A two-dimensional donor in a disc with a magnetic field and a Neumann wall: Temple and Lehmann bounds

In effective atomic units, H = ½(−i∇ + A)² − 1/r acts in the 2D continuum region r < 10, with ∂ψ/∂r = 0 at r = 10. The vector potential A_φ = 0.025r describes a uniform field B = 0.05. States go as e^(imφ). Enclose E, the lowest level with m = −2. Levels are counted within that sector.

Bounds, including intermediate ones, are rounded outwards (lower ones down, upper ones up). Gaps and percentages come from the printed numbers.

If E < ρ ≤ E₂, the second level, then (H − E)(H − ρ) ≥ 0. That gives Temple's E ≥ ⟨H⟩ − variance/(ρ − ⟨H⟩) whenever ⟨H⟩ < ρ. Here ½(m/r + A_φ)² = 2/r² − 0.05 + 0.0003125r². A polynomial with one node whose local energy Hψ/ψ is proved to exceed −0.02 shows that E₂ does too. Take ρ = −0.02.

Put r = 10x and write the radial function as r² f(x). On 0 < x < 1,
  Hf = [−4x f″ − 20f′ − (80 + 40x − 25x³)f]/(800x).
The measure is x⁵ dx, and f needs f′(1) = −2f(1). The first three basis functions are
  f₁ = 3 − 2x,  Hf₁ = −(1/4)/x + 1/20 + (1/10)x + (3/32)x² − (1/16)x³
  f₂ = 4x − 3x²,  Hf₂ = −(1/10)/x − 11/50 + (1/10)x + (3/20)x² + (1/8)x³ − (3/32)x⁴
  f₃ = 5x² − 4x³,  Hf₃ = −3/10 − (2/25)x + (3/20)x² + (1/5)x³ + (5/32)x⁴ − (1/8)x⁵
i, j | ⟨fᵢ, fⱼ⟩ | ⟨fᵢ, Hfⱼ⟩ | ⟨Hfᵢ, Hfⱼ⟩
1, 1 | 2/7 | −863/26880 | 143579/35481600
1, 2 | 43/168 | −2029/73920 | 2285207/658944000
2, 2 | 7/30 | −17323/739200 | ≈0.00300524467
1, 3 | 83/360 | −799/33600 | 222447/73216000
2, 3 | 211/990 | −194167/9609600 | ≈0.00267937193
3, 3 | 13/66 | −2486417/144144000 | 858329/349440000

Alone, f₁ has ⟨H⟩ = −863/7680 ≈ −0.1124 and variance 0.001536. Subtracting 0.001536/0.0924 ≈ 0.0166 gives E ≥ −0.1290.
The 2×2 secular equation ε² + 0.117666ε − 8.96800e-4 ≈ 0 has roots −0.12484 and 0.0071831 (rounded up), so E ≤ −0.12484. Lehmann's vector, which maximizes the Temple bound, is near
  f = 2f₁ − f₂ = 6 − 8x + 3x²,
  Hf = −(2/5)/x + 8/25 + (1/10)x + (3/80)x² − (1/4)x³ + (3/32)x⁴,
with ⟨H⟩ = −31093/260480 ≈ −0.11937 and variance 8.475e-4. Subtracting 8.475e-4/0.09937 ≈ 0.00853 gives E ≥ −0.12790.
The 3×3 secular equation ε³ − 0.121797ε² − 0.0365539ε − 6.13392e-4 ≈ 0 has roots −0.12737, −0.018022 and 0.26720 (rounded up), so E ≤ −0.12737. Lehmann's vector is near
  f = 2f₁ + 4f₂ − 3f₃ = 6 + 12x − 27x² + 12x³,
  Hf = −(9/10)/x + 3/25 + (21/25)x + (27/80)x² − (9/40)x³ − (27/32)x⁴ + (3/8)x⁵,
with ⟨H⟩ ≈ −0.11442 and variance 0.001267. Subtracting 0.001267/0.09442 ≈ 0.01342 gives E ≥ −0.1279.

More polynomials close the gap, which is given relative to Δ = E₂ − E ≈ 0.108:
functions | Ritz upper | Temple with Ritz's vector | Lehmann lower | gap/Δ | seconds
1 | −0.112 | −0.129 | −0.129 | 0.16 | 0.002
2 | −0.1248 | −0.1331 | −0.1279 | 0.029 | 0.003
3 | −0.12737 | −0.12953 | −0.12782 | 0.0042 | 0.004
4 | −0.12767 | −0.12790 | −0.12782 | 0.0014 | 0.004
6 | −0.12769215 | −0.12769268 | −0.12769260 | 4.2e-6 | 0.008
8 | −0.12769216650 | −0.12769216696 | −0.12769216686 | 3.3e-9 | 0.01

At ρ = −0.02, raising the lower bound from −0.12782 to −0.12769216686 closes 28% of the 3-function gap.

Local-energy bounds on the lowest level at five values of m:
m | lower | upper
1 | −0.19419 | −0.19418
0 | −1.99989 | −1.99988
−1 | −0.24419 | −0.24418
−2 | −0.12770 | −0.12769
−3 | −0.09308 | −0.09307
So E lies above the lowest levels of m = 1, 0 and −1, and below every level of m = −3.